Raising a lower bound one operator at a time: one C=C bond and one lone pair of the anion [CH2-]C=[SiH2] with its H4–C1–C2–Si dihedral at 30°

The anion C₂H₅Si⁻ (SMILES [CH2-]C=[SiH2], with its heavy atoms numbered from the left), turned about its C1–C2 bond so that the dihedral H4–C1–C2–Si is 30° (from 11°). Bond lengths in Å: C1–C2 1.34. We keep 6 electrons in 5 localized RHF/6-31G orbitals, and freeze the other 26. Filled in the mean field: 1 = σ(C1–C2), 2 = sp(Si), 3 = π(C1–C2). Empty: 4 = π*(C1–C2), 5 = σ*(C1–C2).

Let a_p and b_p remove an up and a down electron from orbital p, and E_pq = a_p†a_q + b_p†b_q. Then H = Σ h_pq E_pq + ½ Σ (pq|rs) (E_pq E_rs − δ_qr E_ps) is defined by these rounded integrals, with h_pq = h_qp and (pq|rs) = (qp|rs) = (rs|pq). Any others are set to zero. That can drop small repulsion integrals. With that and the rounding, this H is only a model of the active space. Energies are in millihartree.
h11 = −2790, h22 = −1278, h33 = −1967, h44 = −1720, h55 = −1496, h12 = 9, h13 = −16, h14 = 7, h15 = 17, h23 = −68, h24 = 145, h25 = −7, h34 = 49, h35 = 1, h45 = −17
(11|11) = 750, (11|22) = 205, (11|33) = 505, (11|44) = 506, (11|55) = 677, (22|22) = 396, (22|33) = 197, (22|44) = 221, (22|55) = 205, (33|33) = 446, (33|44) = 446, (33|55) = 490, (44|44) = 485, (44|55) = 514, (55|55) = 664
(13|13) = 62, (14|14) = 25, (15|15) = 144, (23|23) = 7, (24|24) = 22, (34|34) = 129, (35|35) = 26, (45|45) = 40
(11|12) = −4, (11|15) = −3, (11|23) = 5, (11|24) = −59, (11|25) = 3, (11|34) = −6, (11|45) = −2, (22|13) = 9, (22|14) = −2, (22|15) = −19, (22|23) = 4, (22|24) = 43, (22|34) = −31, (22|45) = 5, (33|12) = −2, (33|13) = −2, (33|15) = 14, (33|24) = −51, (33|25) = 2, (33|34) = 18, (33|45) = −2, (44|12) = −2, (44|15) = −23, (44|23) = 10, (44|24) = −52, (44|25) = 2, (44|34) = −28, (44|45) = −2, (55|12) = −3, (55|15) = −4, (55|23) = 5, (55|24) = −60, (55|25) = 2, (55|34) = −5, (55|45) = −2
(12|14) = −4, (12|35) = −4, (13|14) = −5, (13|24) = 3, (13|25) = −7, (13|35) = 5, (13|45) = 45, (14|35) = 25, (14|45) = −7, (15|23) = −20, (15|34) = 104, (23|24) = −2, (23|34) = −26, (24|45) = 2, (25|45) = −6

E₀ is the lowest energy of this finite-basis H for 6 electrons with total spin 0. ⟨H⟩ is linear in the moments γ_pq = ⟨E_pq⟩ and Γ(pq|rs) = ⟨E_pq E_rs⟩ − δ_qr γ_ps, the spin-free one- and two-electron reduced density matrices (RDMs). As H is real, we can take the state to be real, with γ_pq = γ_qp and Γ(pq|rs) = Γ(rs|pq) = Γ(qp|sr). Minimizing ⟨H⟩ over all values of the moments that meet a chosen set of necessary conditions is a semidefinite program, and gives a lower bound (the variational 2-RDM method, or bootstrap).

Our operators are the excitations E_pq, the triplet excitations M_pq = √6 b_p†a_q, the singlet pairs S_pq = b_q a_p + b_p a_q, the triplet pairs T_pq = √6 a_q a_p, the hole pairs S† and T†, and c_p = √2 a_p and c†. The square roots only clear fractions. Averaging a state over all directions of its spin leaves γ and Γ unchanged, so we always do so, for trial states too. Then γ and Γ determine the averages of our operators' products. Normal ordering gives
⟨E_pq†E_rs⟩ = δ_pr γ_qs + Γ(qp|rs)
⟨M_pq†M_rs⟩ = 3δ_pr γ_qs − Γ(qp|rs) − 2Γ(qs|rp)
⟨S_pq†S_rs⟩ = Γ(pr|qs) + Γ(ps|qr)
⟨T_pq†T_rs⟩ = Γ(pr|qs) − Γ(ps|qr)
For holes, add 2δ_pq w_rs + 2δ_rs w_pq − δ_ps w_rq − δ_rq w_ps to each Γ(pq|rs), where w = δ − γ.

The N-representability conditions that we impose are:
- Sum rules, two for the number of electrons and one for the total spin: Σ γ_pp = 6, Σ_r Γ(pq|rr) = 5γ_pq and Σ_r Γ(pr|rq) = −γ_pq.
- Box bounds: 0 ≤ γ_pp ≤ 2, 0 ≤ Γ(pp|qq) ≤ 4, and any other γ is within ±1 and Γ within ±2.
- ⟨A†A⟩ ≥ 0 for each single operator A above.
- The square O†O has ⟨O†O⟩ ≥ 0 for every real combination O of the operators in a chosen basis, so that their moment matrix ⟨A†B⟩ is positive semidefinite. It has a block for each type of operator, and the constant 1 counts as type E. Complete blocks give the P (S, T), Q (S†, T†) and G (E, M) conditions.

This H is small enough to diagonalize, so we do that first. To make a trial state, we take the main kets of the exact lowest state, and optimize and round their amplitudes. This trial state, which we don't normalize, gives an upper bound. In its kets, pq creates the singlet pair a_p†b_q† + a_q†b_p†, and pp creates a_p†b_p†.
ψ = 100|11 22 33⟩ − 17|11 22 44⟩ − 5|22 33 55⟩ − 3|15 22 34⟩ − 2|11 22 34⟩ − 2|11 33 44⟩ + 2|13 22 45⟩ − |11 22 55⟩ + |22 44 55⟩
Its energy is U ≈ −7034.483, and its correlation energy, counted from its first ket, is 46. The orbitals hold 1.99, 2.00, 1.94, 0.06 and 0.01 electrons. By the gap we mean U minus the lower bound, and by a gain or loss a rise or fall of the lower bound. We also solve with complete blocks beforehand, and use that bound and E₀ to judge our progress and decide when to stop.

We start with the operators that act only within orbitals {1, 5}, {2} or {3, 4}:
Complete blocks: c, c†
Block E: 1, E11, E15, E22, E33, E34, E43, E44, E51, E55
Block M: M11, M15, M22, M33, M34, M43, M44, M51, M55
Block S: S11, S15, S22, S33, S34, S44, S55
Block S†: S11†, S15†, S22†, S33†, S34†, S44†, S55†
Block T: T15, T34
Block T†: T15†, T34†
The bound is then −8260.

At each step we look for single operators or small groups that would rule out the current minimizer, and shortlist them, mainly by cheap estimates that use ψ. We try each candidate by solving again, and keep the one that raises the bound most per operator. Those that we show or work through are picked afterwards: the winner, and a sample that favours large gains and violations. Choices are made before rounding, and ties or very near ties are broken arbitrarily. Gains, losses and computed bounds follow from the rounded gaps, so a very small gain or loss shows as zero. Moments, matrix entries, weights and other diagnostics are each rounded from unrounded values, so they can disagree in the last digits, or show as zero when small. Numbers are computed in floating point unless they are called proved. Proved bounds are rounded outwards, and the windows between them come from the printed numbers, as do percentages. By the minimizer we mean the optimal moments, taken near their analytic centre if they aren't unique.

The dual solution is a certificate: it writes ⟨H⟩ as the bound plus nonnegative terms, such as weighted squares. A term's slack is its value in ψ, so the slacks add up to the gap and show where the bound, or ψ, falls short. In a tight certificate, an operator's square can therefore have a large weight only if the operator nearly annihilates ψ. A certificate's split into squares isn't unique, so squares that we quote in different places can come from different splits.

Step 1. The gap is 1226. We try 52 candidates, and show 11.
Terms with most slack, taking at most one from each block: 190(2 + Γ(22|24)) has 380; 52(2 − Γ(23|43)) has 104.
(a) The minimizer has Γ(22|25) = 2 (0.00 in ψ; coefficient 0 in ⟨H⟩), γ22 = 1.90, γ25 = 0.01, γ55 = 0.03, Γ(22|22) = 1.81, Γ(22|55) = 0.04 and Γ(25|52) = −0.01. For O = S22† − S25†,
⟨O†O⟩ = [4 − 4γ22 + 2Γ(22|22)] + [2 − γ22 − γ55 + Γ(22|55) + Γ(25|52)] − 2[2Γ(22|25) − 2γ25] = 0.02 + 0.10 − 7.96 = −7.84, against less than 0.01 in ψ.
Adding S25† would constrain Γ(22|25), Γ(24|54) and Γ(12|55), whose box-bound terms have slack 8 + 8 + 4 = 20. It gains 14. The new minimizer satisfies this square mainly by moving Γ(22|25) from 2 to 0.04.
(b) The minimizer has Γ(22|24) = −2 (0.00 in ψ; coefficient 86 in ⟨H⟩, counting every term with this moment), γ24 = 0.42, γ44 = 0.17, Γ(22|44) = 0.23 and Γ(24|42) = 0.01. For O = S22† + S24†,
⟨O†O⟩ = [4 − 4γ22 + 2Γ(22|22)] + [2 − γ22 − γ44 + Γ(22|44) + Γ(24|42)] + 2[2Γ(22|24) − 2γ24] = 0.02 + 0.17 − 9.68 = −9.49, against less than 0.1 in ψ.
Adding S24† would constrain Γ(22|24), Γ(23|43), Γ(25|45), Γ(23|44) and Γ(12|14), whose box-bound terms have slack 380 + 104 + 24 + 20 + 16 = 544. It gains 637.
(c) The minimizer has Γ(23|33) = 2 (0.00 in ψ; coefficient 0 in ⟨H⟩), γ33 = 1.93, Γ(22|33) = 3.66, Γ(23|32) = −1.83 and Γ(33|33) = 1.92. For O = M23 + M33,
⟨O†O⟩ = [3γ33 − 2Γ(22|33) − Γ(23|32)] + [3γ33 − 3Γ(33|33)] − 6Γ(23|33) = 0.30 + 0.03 − 12.00 = −11.67, against less than 0.1 in ψ.
Adding M23 would constrain Γ(23|43), Γ(23|34), Γ(15|23), Γ(15|32) and 6 more, whose box-bound terms have slack 104 + 88 + 80 + 80 + 100 = 452. It gains 201.
Gains from other candidates: E24 → 527; E24, E31 and E42 → 597; E32 → 391; E42 → 418; M24 → 543; M32 → 186; M52 → 8; S24 → 435.
We keep S24†, which puts a singlet pair into sp(Si) and π*(C1–C2). Since S24† puts an electron into the nearly full sp(Si), it nearly annihilates ψ, and its square averages to about 0 there. The new certificate has S24† in the square of S24† + 0.64 S22† − 0.15 S33† + 0.08 S44† + …, with weight 84, and its cross terms with S24† supply all of the coefficient −52 of Γ(23|43) in ⟨H⟩.

Step 2. The gap is 589. We try 52 candidates.
Slack in each block or other part of the certificate, leaving out any that rounds to zero: box bounds 564, E 2, M 7, S 1, S† 6, c 2, c† 7.
Terms with most slack: 40(2 − Γ(15|23)) has 80; 40(2 − Γ(15|32)) has 80; 40(2 − Γ(23|34)) has 80.
The off-diagonal moments that lower the minimizer's energy most, relative to ψ, are Γ(24|55) = 2 (0.00 in ψ; coefficient −120 in ⟨H⟩), Γ(23|34) = 2 (0.00 in ψ; coefficient −52 in ⟨H⟩) and Γ(11|24) = 0.84 (0.00 in ψ; coefficient −118 in ⟨H⟩).
As a check, we then solve for each operator not yet in block E, with these gains: E12 → 20; E13 → 43; E14 → 9; E21 → 19; E23 → 276; E24 → 57; E25 → 12; E31 → 43; E32 → 270; E35 → 0; E41 → 8; E42 → 44; E45 → 29; E52 → 11; E53 → 0; E54 → 28.
And for each not yet in block M: M12 → 23; M13 → 8; M14 → 0; M21 → 22; M23 → 116; M24 → 62; M25 → 13; M31 → 7; M32 → 121; M35 → 0; M41 → 0; M42 → 45; M45 → 0; M52 → 9; M53 → 0; M54 → 0.
And for each not yet in block S: S12 → 8; S13 → 2; S14 → 0; S23 → 38; S24 → 0; S25 → 15; S35 → 0; S45 → 0.
The best of these is also the best of our candidates. We keep E23, which moves an electron from π(C1–C2) to sp(Si). Since E23 puts an electron into the nearly full sp(Si), it nearly annihilates ψ, and its square averages to only 0.0008 there. The new certificate has E23 in the square of E34 − 0.9 E23 + 0.22 E15 + 0.22 E43 + …, with weight 102, and its cross terms with E23 supply all of the coefficient −40 of Γ(15|32) in ⟨H⟩.

Step 3. The gap is 313. We try 51 candidates, and show 14.
Slack by part: box bounds 284, E 5, M 8, S 2, S† 4, c 2, c† 8.
Terms with most slack: 18(2 + Γ(13|22)) has 36; 16(2 + Γ(24|33)) has 32.
(a) The minimizer has Γ(24|33) = −2 (0.00 in ψ; coefficient −102 in ⟨H⟩), γ22 = 1.96, γ24 = 0.24, γ44 = 0.12, Γ(22|33) = 3.76, Γ(23|32) = −1.88, Γ(23|34) = 0.04, Γ(33|44) = 0.08 and Γ(34|43) = −0.04. For O = M32 − M34,
⟨O†O⟩ = [3γ22 − 2Γ(22|33) − Γ(23|32)] + [3γ44 − 2Γ(33|44) − Γ(34|43)] − 2[3γ24 − Γ(23|34) − 2Γ(24|33)] = 0.24 + 0.24 − 9.36 = −8.88, against 0.36 in ψ.
Adding M32 would constrain Γ(24|33), Γ(13|25) and Γ(12|35), whose box-bound terms have slack 32 + 28 + 16 = 76. It gains 78.
(b) The minimizer has Γ(12|53) = 2 (0.00 in ψ; coefficient −8 in ⟨H⟩) and Γ(13|52) = 2 (0.00 in ψ; coefficient −14 in ⟨H⟩). For A = S15† and B = S23†,
⟨A†A⟩ = 2 − γ11 − γ55 + Γ(11|55) + Γ(15|51) = 0.00
⟨A†B⟩ = Γ(12|53) + Γ(13|52) = 4, ⟨B†B⟩ = 2 − γ22 − γ33 + Γ(22|33) + Γ(23|32) = 0
So O = A − B has ⟨O†O⟩ = −8.0, against 0.01 in ψ.
Adding S23† would constrain Γ(24|33), Γ(13|52) and Γ(12|53), whose box-bound terms have slack 32 + 28 + 16 = 76. It gains 67.
(c) The minimizer has Γ(13|22) = −2 (0.00 in ψ; coefficient 18 in ⟨H⟩) and Γ(13|33) = 2 (0.00 in ψ; coefficient −4 in ⟨H⟩). For A = E31, B = E22 and C = E33,
⟨A†A⟩ = γ11 + Γ(13|31) = 0.06
⟨A†B⟩ = Γ(13|22) = −2, ⟨B†B⟩ = γ22 + Γ(22|22) = 3.89
⟨A†C⟩ = γ13 + Γ(13|33) = 2.02, ⟨B†C⟩ = Γ(22|33) = 3.76, ⟨C†C⟩ = γ33 + Γ(33|33) = 3.84
So O = A + 0.7B − 0.7C has ⟨O†O⟩ = −5.5, against 0.13 in ψ.
Adding E31 would constrain Γ(13|22) and Γ(13|33), whose box-bound terms have slack 36 + 8 = 44. It gains 43.
Gains from other candidates: E12 → 20; E21 → 19; E24 → 41; M12 → 23; M21 → 21; M23 → 69; M25 → 13; M45 → 0; S23 → 57; S25† → 15; T12, T14 and T35 → 31.
We keep M32, which moves an electron from sp(Si) to π(C1–C2) and flips its spin.

Step 4. The gap is 234.6. We try 48 candidates, and show 9.
Terms with most slack: 18(2 + Γ(13|22)) has 36; 14(2 − Γ(13|52)) has 28; 14(2 + Γ(22|45)) has 28.
(a) The minimizer has Γ(22|25) = 2 (0.00 in ψ; coefficient 0 in ⟨H⟩), γ22 = 1.98, γ25 = 0.00, γ55 = 0.02, Γ(22|22) = 1.96, Γ(22|55) = 0.04 and Γ(25|52) = −0.02. For O = M22 + M25,
⟨O†O⟩ = [3γ22 − 3Γ(22|22)] + [3γ55 − 2Γ(22|55) − Γ(25|52)] + 2[3γ25 − 3Γ(22|25)] = 0.06 + 0.00 − 12.00 = −11.94, against 0 in ψ.
Adding M25 would constrain Γ(22|25), Γ(24|45), Γ(11|25) and Γ(12|55), whose box-bound terms have slack 8 + 8 + 4 + 4 = 24. It gains 13.8.
(b) The minimizer has Γ(12|22) = −2 (0.00 in ψ; coefficient 0 in ⟨H⟩), γ11 = 1.98, γ12 = 0.02, Γ(11|22) = 3.92 and Γ(12|21) = −1.96. For O = M21 − M22,
⟨O†O⟩ = [3γ11 − 2Γ(11|22) − Γ(12|21)] + [3γ22 − 3Γ(22|22)] − 2[3γ12 − 3Γ(12|22)] = 0.06 + 0.06 − 12.12 = −12.00, against less than 0.1 in ψ.
Adding M21 would constrain Γ(13|42), Γ(11|12), Γ(12|22), Γ(11|25) and Γ(12|55), whose box-bound terms have slack 12 + 8 + 8 + 4 + 4 = 36. It gains 22.1.
(c) The minimizer has Γ(12|53) = 2 (0.00 in ψ; coefficient −8 in ⟨H⟩), Γ(13|52) = 2 (0.00 in ψ; coefficient −14 in ⟨H⟩), Γ(11|55) = 0.00, Γ(15|51) = 0.00, Γ(22|33) = 3.79 and Γ(23|32) = −1.90. For O = S15 − 0.8 S23,
⟨O†O⟩ = [Γ(11|55) + Γ(15|51)] + 0.64[Γ(22|33) + Γ(23|32)] − 1.6[Γ(12|53) + Γ(13|52)] = 0.00 + 1.21 − 6.40 = −5.19, against 1.3 in ψ.
Adding S23 would constrain Γ(13|52) and Γ(12|53), whose box-bound terms have slack 28 + 16 = 44. It gains 33.9.
Gains from other candidates: E13 → 43.9; E13, E31 and E42 → 72.4; M12 → 40.7; M42 → 14.9; S23† → 37.4; T14 → 0.0.
We keep E13, which moves an electron from π(C1–C2) to σ(C1–C2).

Step 5. The gap is 190.7. We try 46 candidates, and show 13.
(a) The minimizer has Γ(12|22) = −2 (0.00 in ψ; coefficient 0 in ⟨H⟩), γ22 = 1.98, Γ(11|22) = 3.92, Γ(12|21) = −1.96 and Γ(22|22) = 1.96. For O = M12 − M22,
⟨O†O⟩ = [3γ22 − 2Γ(11|22) − Γ(12|21)] + [3γ22 − 3Γ(22|22)] + 6Γ(12|22) = 0.06 + 0.06 − 12.00 = −11.88, against less than 0.1 in ψ.
Adding M12 would constrain Γ(13|42), Γ(11|12), Γ(12|22), Γ(11|25) and Γ(12|55), whose box-bound terms have slack 12 + 8 + 8 + 4 + 4 = 36. It gains 23.4.
(b) The minimizer has Γ(12|53) = 2 (0.00 in ψ; coefficient −8 in ⟨H⟩) and Γ(13|52) = 2 (0.00 in ψ; coefficient −14 in ⟨H⟩). For A = S15† and B = S23†,
⟨A†A⟩ = 2 − γ11 − γ55 + Γ(11|55) + Γ(15|51) = 0.00
⟨A†B⟩ = Γ(12|53) + Γ(13|52) = 4, ⟨B†B⟩ = 2 − γ22 − γ33 + Γ(22|33) + Γ(23|32) = 0
So O = A − B has ⟨O†O⟩ = −8.0, against 0.01 in ψ.
Adding S23† would constrain Γ(13|52) and Γ(12|53), whose box-bound terms have slack 28 + 16 = 44. It gains 37.5.
(c) The minimizer has Γ(13|52) = 2 (0.00 in ψ; coefficient −14 in ⟨H⟩), γ33 = 1.92, γ55 = 0.02, Γ(13|31) = −1.89 and Γ(25|52) = −0.02. For O = E13 − E25,
⟨O†O⟩ = [γ33 + Γ(13|31)] + [γ55 + Γ(25|52)] − 2Γ(13|52) = 0.03 + 0.00 − 4.00 = −3.97, against 0.01 in ψ.
Adding E25 would constrain Γ(13|52), Γ(22|25) and Γ(11|25), whose box-bound terms have slack 28 + 8 + 4 = 40. It gains 39.7.
Gains from other candidates: E12, E21 and E25 → 61.3; E42 → 17.1; E45 → 28.8; E54 → 35.1; M21 → 22.1; M52 → 10.0; S23 → 34.0; S12† → 16.8; S45† → 0.0; T23† → 2.7.
We keep E25, which moves an electron from σ*(C1–C2) to sp(Si).

In tables, O combines the new operators, and perhaps some already in the basis, so that its square has a negative average at the minimizer.

Step 6. The gap is 151.0. We try 51 candidates, and show 8.
Slack by part: box bounds 124, E 4, M 12, S 2, S† 3, c 2, c† 4.
Terms with most slack: 14(2 + Γ(22|45)) has 28; 8.0(2 − Γ(12|53)) has 16.
The minimizer has Γ(12|53) = 2 (0.00 in ψ; coefficient −8 in ⟨H⟩). For A = T15† and B = T23†,
⟨A†A⟩ = 6 − 3γ11 − 3γ55 + Γ(11|55) − Γ(15|51) = 0
⟨A†B⟩ = Γ(12|53) − Γ(13|52) = 1.98, ⟨B†B⟩ = 6 − 3γ22 − 3γ33 + Γ(22|33) − Γ(23|32) = 0
So O = A − B has ⟨O†O⟩ = −4.0, against less than 0.01 in ψ.
Adding T23† would constrain Γ(12|53), whose box-bound term has slack 16. It gains 18.8.
Other candidates:
add | O | ⟨O†O⟩ | in ψ | gain
E24, E42, E54 | E24 + E54 − E55 + 0.7 E42 | −14 | 1.0 | 84.1
E54 | E54 + 0.8 E22 − 0.6 E11 | −3.8 | 0.24 | 37.6
M12 | M12 − M22 | −12 | <0.1 | 25.6
M21 | M21 − M22 | −12 | <0.1 | 24.4
S24 | S24 − 0.9 S44 | −0.62 | 0.16 | 5.3
S14† | S14† + S24† | −1.9 | <0.01 | 0.0
S23† | S15† − S23† | −4.0 | 0.01 | 21.8
We keep E54, which moves an electron from π*(C1–C2) to σ*(C1–C2).

Step 7. The gap is 113.4. We try 51 candidates, and show 12.
(a) The minimizer has Γ(12|22) = −2 (0.00 in ψ; coefficient 0 in ⟨H⟩). For A = M22, B = M12, C = M14 and D = M21,
⟨A†A⟩ = 3γ22 − 3Γ(22|22) = 0.05
⟨A†B⟩ = −3Γ(12|22) = 6, ⟨B†B⟩ = 3γ22 − 2Γ(11|22) − Γ(12|21) = 0.05
⟨A†C⟩ = −2Γ(12|24) − Γ(14|22) = −3.66, ⟨B†C⟩ = 3γ24 − 2Γ(11|24) − Γ(12|41) = 6.05, ⟨C†C⟩ = 3γ44 − 2Γ(11|44) − Γ(14|41) = 0.00
⟨A†D⟩ = 3γ12 − 3Γ(12|22) = 6.06, ⟨B†D⟩ = −3Γ(12|12) = −0.01, ⟨C†D⟩ = −3Γ(12|14) = 0.00, ⟨D†D⟩ = 3γ11 − 2Γ(11|22) − Γ(12|21) = 0.07
So O = A − 0.9B + 0.8C − 0.5D has ⟨O†O⟩ = −31, against less than 0.1 in ψ.
Adding M12, M14 and M21 would constrain Γ(13|24), Γ(13|42), Γ(11|12), Γ(12|22) and 3 more, whose box-bound terms have slack 12 + 12 + 8 + 8 + 20 = 60. They gain 44.3, and separately they gain 25.6, 11.7 and 24.0.
(b) The minimizer has Γ(12|53) = 2 (0.00 in ψ; coefficient −8 in ⟨H⟩). For A = T15† and B = T23†,
⟨A†A⟩ = 6 − 3γ11 − 3γ55 + Γ(11|55) − Γ(15|51) = 0.00
⟨A†B⟩ = Γ(12|53) − Γ(13|52) = 2.00, ⟨B†B⟩ = 6 − 3γ22 − 3γ33 + Γ(22|33) − Γ(23|32) = 0
So O = A − B has ⟨O†O⟩ = −4.0, against less than 0.01 in ψ.
Adding T23† would constrain Γ(12|53), whose box-bound term has slack 16. It gains 19.3.
(c) The minimizer has Γ(12|22) = −2 (0.00 in ψ; coefficient 0 in ⟨H⟩), γ11 = 1.98, γ12 = 0.02, γ22 = 1.98, Γ(11|22) = 3.92, Γ(12|21) = −1.96 and Γ(22|22) = 1.96. For O = M21 − M22,
⟨O†O⟩ = [3γ11 − 2Γ(11|22) − Γ(12|21)] + [3γ22 − 3Γ(22|22)] − 2[3γ12 − 3Γ(12|22)] = 0.06 + 0.06 − 12.12 = −12.00, against less than 0.1 in ψ.
Adding M21 would constrain Γ(13|42), Γ(11|12), Γ(12|22) and Γ(12|55), whose box-bound terms have slack 12 + 8 + 8 + 4 = 32. It gains 24.0.
Gains from other candidates: E24 → 26.4; E24, E31 and E42 → 47.0; E42 → 24.5; M35 → 0.0; S12 → 8.2; S13 → 0.0; S12† → 17.5; S23† → 19.4; T14†, T23† and T25† → 23.2.
We keep E24, which moves an electron from π*(C1–C2) to sp(Si).

Step 8. The gap is 87.0. We try 45 candidates, and show 14.
Slack by part: box bounds 72, E 4, M 6, S† 2, c 1, c† 2.
(a) The minimizer has Γ(13|24) = −2 (0.00 in ψ; coefficient 6 in ⟨H⟩), γ22 = 1.98, γ33 = 1.92, Γ(13|31) = −1.90 and Γ(24|42) = −0.06. For O = E13 + 0.6 E42,
⟨O†O⟩ = [γ33 + Γ(13|31)] + 0.36[γ22 + Γ(24|42)] + 1.2Γ(13|24) = 0.02 + 0.69 − 2.40 = −1.69, against 0.71 in ψ.
Adding E42 would constrain Γ(13|24) and Γ(24|54), whose box-bound terms have slack 12 + 8 = 20. It gains 20.1.
(b) The minimizer has Γ(12|55) = 2 (0.00 in ψ; coefficient −6 in ⟨H⟩), γ11 = 1.98, γ55 = 0.02, Γ(12|21) = −1.97 and Γ(55|55) = 0.01. For O = E21 − E55,
⟨O†O⟩ = [γ11 + Γ(12|21)] + [γ55 + Γ(55|55)] − 2Γ(12|55) = 0.01 + 0.03 − 4.00 = −3.96, against 0.02 in ψ.
Adding E21 would constrain Γ(11|12), Γ(12|22) and Γ(12|55), whose box-bound terms have slack 8 + 8 + 4 = 20. It gains 19.9.
(c) The minimizer has Γ(12|41) = −2 (0.00 in ψ; coefficient −8 in ⟨H⟩), Γ(11|11) = 1.97, Γ(11|24) = 0.23 and Γ(22|44) = 0.17. For O = M11 − 0.5 M42,
⟨O†O⟩ = [3γ11 − 3Γ(11|11)] + 0.25[3γ22 − 2Γ(22|44) − Γ(24|42)] + [Γ(11|24) + 2Γ(12|41)] = 0.03 + 1.42 − 3.77 = −2.32, against 1.5 in ψ.
Adding M42 would constrain Γ(12|41), whose box-bound term has slack 8. It gains 8.1.
Gains from other candidates: E12 → 20.0; E14 → 10.2; E41 → 8.9; E52 → 6.9; M12 → 19.9; M21 → 20.0; S13 → 0.0; S23 → 15.8; S23† → 17.4; T45 → 0.0; T23† → 17.5.
We keep E42, which moves an electron from sp(Si) to π*(C1–C2).

Step 9. The gap is 66.9. We try 45 candidates, and show 9.
Terms with most slack: 8.0(2 − Γ(12|53)) has 16; 4.0(2 − Γ(11|12)) has 8.
(a) The minimizer has Γ(12|22) = −2 (0.00 in ψ; coefficient 0 in ⟨H⟩), γ22 = 1.99, Γ(11|22) = 3.94, Γ(12|21) = −1.97 and Γ(22|22) = 1.97. For O = M12 − M22,
⟨O†O⟩ = [3γ22 − 2Γ(11|22) − Γ(12|21)] + [3γ22 − 3Γ(22|22)] + 6Γ(12|22) = 0.06 + 0.06 − 12.00 = −11.88, against less than 0.1 in ψ.
Adding M12 would constrain Γ(11|12), Γ(12|22) and Γ(12|55), whose box-bound terms have slack 8 + 8 + 4 = 20. It gains 19.9.
(b) The minimizer has γ11 = 1.98 and γ12 = 0.01. For O = M21 − M22,
⟨O†O⟩ = [3γ11 − 2Γ(11|22) − Γ(12|21)] + [3γ22 − 3Γ(22|22)] − 2[3γ12 − 3Γ(12|22)] = 0.03 + 0.06 − 12.06 = −11.97, against less than 0.1 in ψ.
Adding M21 would constrain Γ(11|12), Γ(12|22) and Γ(12|55), whose box-bound terms have slack 8 + 8 + 4 = 20. It gains 20.0.
Gains from other candidates: E21 → 19.9; M25 → 4.1; S45 → 0.1; S12† → 17.6; S14† → 0.0; S25† → 4.1; T23† → 17.1.
We keep M21, which moves an electron from σ(C1–C2) to sp(Si) and flips its spin. The new certificate has M21 in the square of M55 + 0.8 M11 + 0.43 M21 + 0.4 M33 + …, with weight 3.9, and its cross terms with M21 supply all of the coefficient −8 of Γ(11|12) in ⟨H⟩.

Step 10. The gap is 46.9. We try 50 candidates, and show 10.
Slack by part: box bounds 32.0, single operators 0.2, E 3.6, M 5.7, S 0.4, S† 1.9, T† 0.1, c 1.0, c† 2.0.
Terms with most slack: 8.0(2 − Γ(12|53)) has 16; 4.0(2 + Γ(12|41)) has 8; 4.0(2 − Γ(14|22)) has 8.
Off the diagonal, the energy is lowered most by Γ(11|24) = 0.19 (0.00 in ψ; coefficient −118 in ⟨H⟩), Γ(25|54) = 1.72 (0.00 in ψ; coefficient −12 in ⟨H⟩), Γ(12|53) = 2 (0.00 in ψ; coefficient −8 in ⟨H⟩) and Γ(24|33) = 0.15 (0.00 in ψ; coefficient −102 in ⟨H⟩).
add | O | ⟨O†O⟩ | in ψ | gain
M14 | M14 + M22 | −7.3 | 0.01 | 5.9
M24 | M21 + M24 | −11 | <0.1 | 14.2
M31 | M31 − M34 | −2.6 | 0.34 | 0.0
M41 | M22 + 0.5 M41 | −2.2 | 1.4 | 7.3
S12, S14, S24 | S24 − 0.9 S12 − 0.6 S14 | −5.4 | 1.7 | 10.7
S23 | S15 − 0.6 S23 | −1.7 | 0.71 | 15.7
S12† | S12† − S24† | −6.0 | 0 | 1.6
T23† | T15† − T23† | −4.0 | <0.01 | 17.1
S23† | S15† − S23† | −4.0 | 0.01 | 17.1
T23 | T15 − 0.3 T23 | −0.69 | 0.53 | 15.1
We keep T23†, which puts a triplet pair into sp(Si) and π(C1–C2).

Step 11. The gap is 29.78. We try 50 candidates, and show 10.
Slack by part: box bounds 16.0, single operators 0.3, E 2.8, M 5.4, S 0.4, S† 1.9, T† 0.1, c 0.9, c† 2.0.
Terms with most slack: 4.0(2 + Γ(12|41)) has 8; 4.0(2 − Γ(14|22)) has 8; the square of M11 + 0.97 M55 + 0.9 M33 − 0.87 M32 + … with weight 14 has 5.
Off the diagonal, the energy is lowered most by Γ(25|54) = 1.98 (0.00 in ψ; coefficient −12 in ⟨H⟩), Γ(14|22) = 2 (0.00 in ψ; coefficient −4 in ⟨H⟩) and Γ(15|34) = −0.178 (−0.155 in ψ; coefficient 208 in ⟨H⟩).
add | O | ⟨O†O⟩ | in ψ | gain
E14 | E14 − 0.7 E22 + 0.6 E33 | −3.9 | 0.10 | 10.06
E45 | E25 − E45 | −3.9 | 0.01 | 8.85
M13 | M13 − 0.3 M43 | −0.68 | 0.54 | 0.01
M14 | M14 + M22 | −7.3 | 0.01 | 6.07
M24 | M21 + M24 | −11 | <0.1 | 13.09
M42 | M11 − 0.5 M42 | −2.5 | 1.5 | 7.33
S25, S45 | S25 − S45 | −4.0 | 0.02 | 8.26
S45 | S15 + S45 | −1.7 | 0.02 | 0.15
S13† | S13† + S34† | −1.7 | 0.02 | 0.03
T12†, T14† | T12† − T14† | −3.9 | 0.03 | 7.77
We keep M24, which moves an electron from π*(C1–C2) to sp(Si) and flips its spin.

If a square averages to −v at the minimizer, forcing it up to zero should raise the bound by about kv²/2, where k is its stiffness. A new operator often gains more than that, since it allows other squares too. One extra solve gives the stiffness of every square: 1/k = gᵀ(∇²Φ)⁻¹g, where g is the gradient of that average with respect to the independent moments, and Φ = −μ Σ log det is the interior-point solver's barrier, summed over the blocks and scalar inequalities, at the central path's point with μ = gap/200. These estimates can be a poor guide, so we leave them out at steps where box bounds account for much of the gap, and out of a step's table, or its set of worked examples, if that has an estimate far above the gap.

Step 12. The gap is 16.69. We try 46 candidates, and show 11.
Slack by part: box bounds 4.0, single operators 0.3, E 2.7, M 5.3, S 0.4, S† 2.0, c 0.9, c† 1.1.
Terms with most slack: the square of M11 + 0.97 M55 + 0.93 M33 − 0.9 M32 + … with weight 12 has 4.4; 2.0(2 + Γ(12|24)) has 4.0.
(a) The minimizer has Γ(14|55) = −1.81 (0.00 in ψ; coefficient 0 in ⟨H⟩). For A = T15† and B = T45†,
⟨A†A⟩ = 6 − 3γ11 − 3γ55 + Γ(11|55) − Γ(15|51) = 0.00
⟨A†B⟩ = −3γ14 + Γ(14|55) − Γ(15|54) = −1.46, ⟨B†B⟩ = 6 − 3γ44 − 3γ55 + Γ(44|55) − Γ(45|54) = 5.68
So O = A + 0.2B has ⟨O†O⟩ = −0.36, against 0.23 in ψ.
Adding T45† would give the enlarged matrix the lowest eigenvalue −0.36, whose eigenvector's square has stiffness 6.3, which suggests a gain of 0.41. It gains 1.54.
(b) The minimizer has Γ(14|55) = −1.81 (0.00 in ψ; coefficient 0 in ⟨H⟩), Γ(11|55) = 0.01, Γ(15|51) = 0.01, Γ(15|54) = 0.19, Γ(44|55) = 0.00 and Γ(45|54) = 0.00. For O = T15 + T45,
⟨O†O⟩ = [Γ(11|55) − Γ(15|51)] + [Γ(44|55) − Γ(45|54)] + 2[Γ(14|55) − Γ(15|54)] = 0.00 + 0.00 − 4.00 = −4.00, against 0.01 in ψ.
Adding T45 would give eigenvalue −2.0 and stiffness 1.5, so we expect 3.0. It gains 2.33.
(c) The minimizer has γ44 = 0.09, γ55 = 0.02, Γ(14|41) = −0.09 and Γ(55|55) = 0.01. For O = E14 + E55,
⟨O†O⟩ = [γ44 + Γ(14|41)] + [γ55 + Γ(55|55)] + 2Γ(14|55) = 0.00 + 0.03 − 3.62 = −3.59, against 0.02 in ψ.
Adding E14 would give eigenvalue −2.9 and stiffness 3.2, so we expect 13. It gains 4.96.
Gains from other candidates: E21 → 4.35; E31 → 0.62; M14 → 4.36; M23 → 4.52; M35 → 4.38; M41 → 3.96; S12† → 4.35; S25† → 0.22.
We keep E14, which moves an electron from π*(C1–C2) to σ(C1–C2). The new certificate has E14 in the square of E14 − 0.12 E13 + 0.06 E33 − 0.16 + …, with weight 32, and its cross terms with E14 supply −7.8 of the coefficient −10 of Γ(13|41) in ⟨H⟩.

Step 13. The gap is 11.73. We try 49 candidates.
Terms with most slack: the square of M11 + 0.99 M33 + 0.99 M55 − 0.95 M32 + … with weight 11 has 4.4; the square of E15 − 0.95 E23 + 0.9 E34 − 0.84 + … with weight 128 has 1.3.
Off the diagonal, the energy is lowered most by Γ(11|24) = 0.06 (0.00 in ψ; coefficient −118 in ⟨H⟩), Γ(24|33) = 0.05 (0.00 in ψ; coefficient −102 in ⟨H⟩) and Γ(12|35) = 0.57 (0.00 in ψ; coefficient −8 in ⟨H⟩).
As a check, we then solve for each operator not yet in block E, with these gains: E12 → 0.06; E21 → 0.08; E31 → 0.63; E32 → 1.12; E35 → 0.27; E41 → 0.32; E45 → 1.42; E52 → 0.19; E53 → 0.08.
And for each not yet in block M: M12 → 0.02; M13 → 0.02; M14 → 0.10; M23 → 4.59; M25 → 0.02; M31 → 0.01; M35 → 4.48; M41 → 0.07; M42 → 0.12; M45 → 0.55; M52 → 0.05; M53 → 0.00; M54 → 0.38.
And for each not yet in block S: S12 → 0.00; S13 → 0.01; S14 → 0.01; S23 → 0.00; S24 → 0.04; S25 → 0.24; S35 → 0.00; S45 → 0.19.
And for each not yet in block S†: S12† → 0.02; S13† → 0.05; S14† → 0.08; S23† → 0.08; S25† → 0.24; S35† → 0.00; S45† → 0.05.
And for each not yet in block T: T12 → 0.03; T13 → 0.00; T14 → 0.31; T23 → 0.00; T24 → 0.02; T25 → 0.01; T35 → 0.00; T45 → 0.06.
The best of these is also the best of our candidates. We keep M23, which moves an electron from π(C1–C2) to sp(Si) and flips its spin.

Step 14. The gap is 7.14. We try 45 candidates, and show 6.
Terms with most slack: the square of E23 − 0.88 E34 − 0.35 E15 + 0.59 + … with weight 124 has 1.3; the square of S34† − 0.68 S11† + 0.68 S15† − 0.43 S22† + … with weight 36 has 1.0; the square of c5 − 0.37 c4 + 0.04 c2 + 0.03 c3 + … with weight 31 has 0.9.
add | lowest eigenvector of the enlarged matrix | eigenvalue −v | eigenvector's square in ψ | k | kv²/2 | gain
E45 | 0.7 E45 + 0.7 E24 − 0.2 E15 − 0.1 E44 + … | −0.31 | 0.013 | 5.7 | 0.27 | 1.24
M25 | 0.7 M25 − 0.5 M33 + 0.5 M11 + 0.1 M23 + … | −0.60 | 0.017 | 0.054 | 0.01 | 0.02
M45 | 0.7 M24 − 0.7 M45 − 0.07 M44 − 0.06 M15 + … | −0.88 | 0.012 | 0.59 | 0.23 | 0.44
S12 | 0.7 S15 + 0.6 S34 − 0.3 S44 − 0.1 S12 + … | −0.018 | 0.031 | 1.2 | <0.01 | 0.00
S25 | 0.7 S25 + 0.7 S44 + 0.1 S33 + 0.03 S22 + … | −0.57 | 0.012 | 0.18 | 0.03 | 0.16
T14 | 0.9 T15 − 0.3 T14 − 0.2 T34 | −0.027 | 0.022 | 320 | 0.12 | 0.27
We keep E45, which moves an electron from σ*(C1–C2) to π*(C1–C2). The new certificate has E45 in the square of E13 + 0.67 E54 − 0.66 E45 + 0.13 E44 + 0.69 + …, with weight 32, and its cross terms with E45 supply all of the coefficient −34 of γ45 in ⟨H⟩.

Step 15. The gap is 5.90. We try 49 candidates, and show 7.
add | eigenvector | −v | in ψ | k | kv²/2 | gain
E31 | 0.5 E31 + 0.5 E45 + 0.4 E25 + 0.4 E24 + … | −0.034 | 0.010 | 19 | 0.01 | 1.47
E41 | 0.8 E14 − 0.4 E25 − 0.2 E45 + 0.05 E41 + … | −0.0053 | 0.0077 | 3200 | 0.04 | 0.15
M13 | 0.7 M13 − 0.6 M24 + 0.4 M15 + 0.1 M33 + … | −0.28 | 0.015 | 0.015 | <0.01 | 0.01
S14†, S23†, S25† | 0.7 S23† + 0.6 S14† − 0.4 S25† + 0.07 S34† + … | −0.14 | 0.005 | 0.055 | <0.01 | 0.09
T12 | T15 + 0.06 T34 + 0.04 T12 | −0.010 | 0.013 | 81 | <0.01 | 0.02
T14† | 0.8 T23† + 0.6 T14† + 0.08 T34† + … | −0.094 | 0.012 | 0.83 | <0.01 | 0.01
T14†, T25†, T35† | 0.7 T23† + 0.5 T14† − 0.4 T25† + 0.2 T35† + … | −0.15 | 0.003 | 0.071 | <0.01 | 0.02
We keep E31, which moves an electron from σ(C1–C2) to π(C1–C2). The new certificate has E31 in the square of E45 + 0.5 E31 − 0.15 E54 + 0.03 E24 + …, with weight 192, and its cross terms with E31 supply 5.3 of the coefficient 6 of Γ(13|24) in ⟨H⟩.

Steps 16 to 18, showing only what we keep:
step | gap | add | O | ⟨O†O⟩ | in ψ | gain
16 | 4.43 | E35 | E35 − 0.8 E34 − 0.1 E43 − 0.07 E51 | −0.018 | 0.0049 | 0.88
17 | 3.55 | E32 | E35 − 0.7 E15 + 0.6 E32 | −0.044 | 0.032 | 0.67
18 | 2.878 | E53 | E35 + 0.9 E13 + 0.4 E54 + 0.04 E53 | −0.0032 | 0.0021 | 0.278

With 18 operators added, the bound is −7037.083 and the gap is 2.600. We stop here, because little is left to gain in this way.

To judge what completing one block would gain, we can add up kv²/2 over the negative eigenvectors that it would have at the last minimizer:
block | lowest eigenvalue | Σ kv²/2 | gain
E | −0.055 | 0.002 | 0.204
M | −0.10 | 0.005 | 0.339
S | −0.015 | 0.11 | 0.259
S† | −0.051 | 0.004 | 0.330
T | −0.0042 | 0.022 | 0.065
T† | −0.047 | 0.014 | 0.232
Completing every block, which gives all of P, Q and G, would leave a gap of 2.017. Adding the T1 and T2 conditions as well, ⟨O†O + OO†⟩ ≥ 0 for every cubic O, would leave 0.994.

The sum-of-squares certificate for the conditions that we chose, rounded to rational numbers and verified in exact arithmetic, proves E₀ ≥ −7037.083. These are some of its main squares:
weight | operator | slack
557 | E15 + 0.25 E34 + 0.13 E43 − 0.13 + … | 0.46
156 | E34 + 0.17 E43 + 0.16 E33 − 0.47 + … | 0.38
131 | E13 + 0.47 E54 − 0.26 E45 + 0.16 + … | 0.17
120 | E45 + 0.47 E31 − 0.09 E44 + 0.16 + … | 0.18
89 | M15 + 0.44 M34 − 0.1 M43 + 0.07 M44 + … | 0.15
47 | S11† + 0.53 S33† + 0.11 S44† + 0.06 S55† + … | 0.07
To see why E15 and E43 go together, note that E15|15 22 34⟩ = 2 E43|11 22 33⟩ and E15|13 22 45⟩ = −E43|11 22 33⟩. In ψ, |15 22 34⟩, |13 22 45⟩ and |11 22 33⟩ have amplitudes −3, 2 and 100, so they cancel in E15 + 0.08 E43. Its square averages to 0.0049 in ψ, against 0.017 for E15 alone.
Note that E34|11 22 44⟩ = E43|11 22 33⟩. These kets have amplitudes −17 and 100 in ψ, so they cancel in E34 + 0.17 E43. Its square averages to 0.014 in ψ, against 0.070 for E34 alone.
Note that M34|11 22 44⟩ = −M43|11 22 33⟩. These kets have amplitudes −17 and 100 in ψ, so they cancel in M34 − 0.17 M43. Its square averages to 0.0024 in ψ, against 0.17 for M34 alone.

With the trial state, we have proved −7037.083 ≤ E₀ ≤ −7034.482, a window of 2.601, or 5.7% of ψ's correlation energy. Our earlier diagonalization gave E₀ ≈ −7035.472, so the lower bound is off by 1.611 and the upper by 0.990.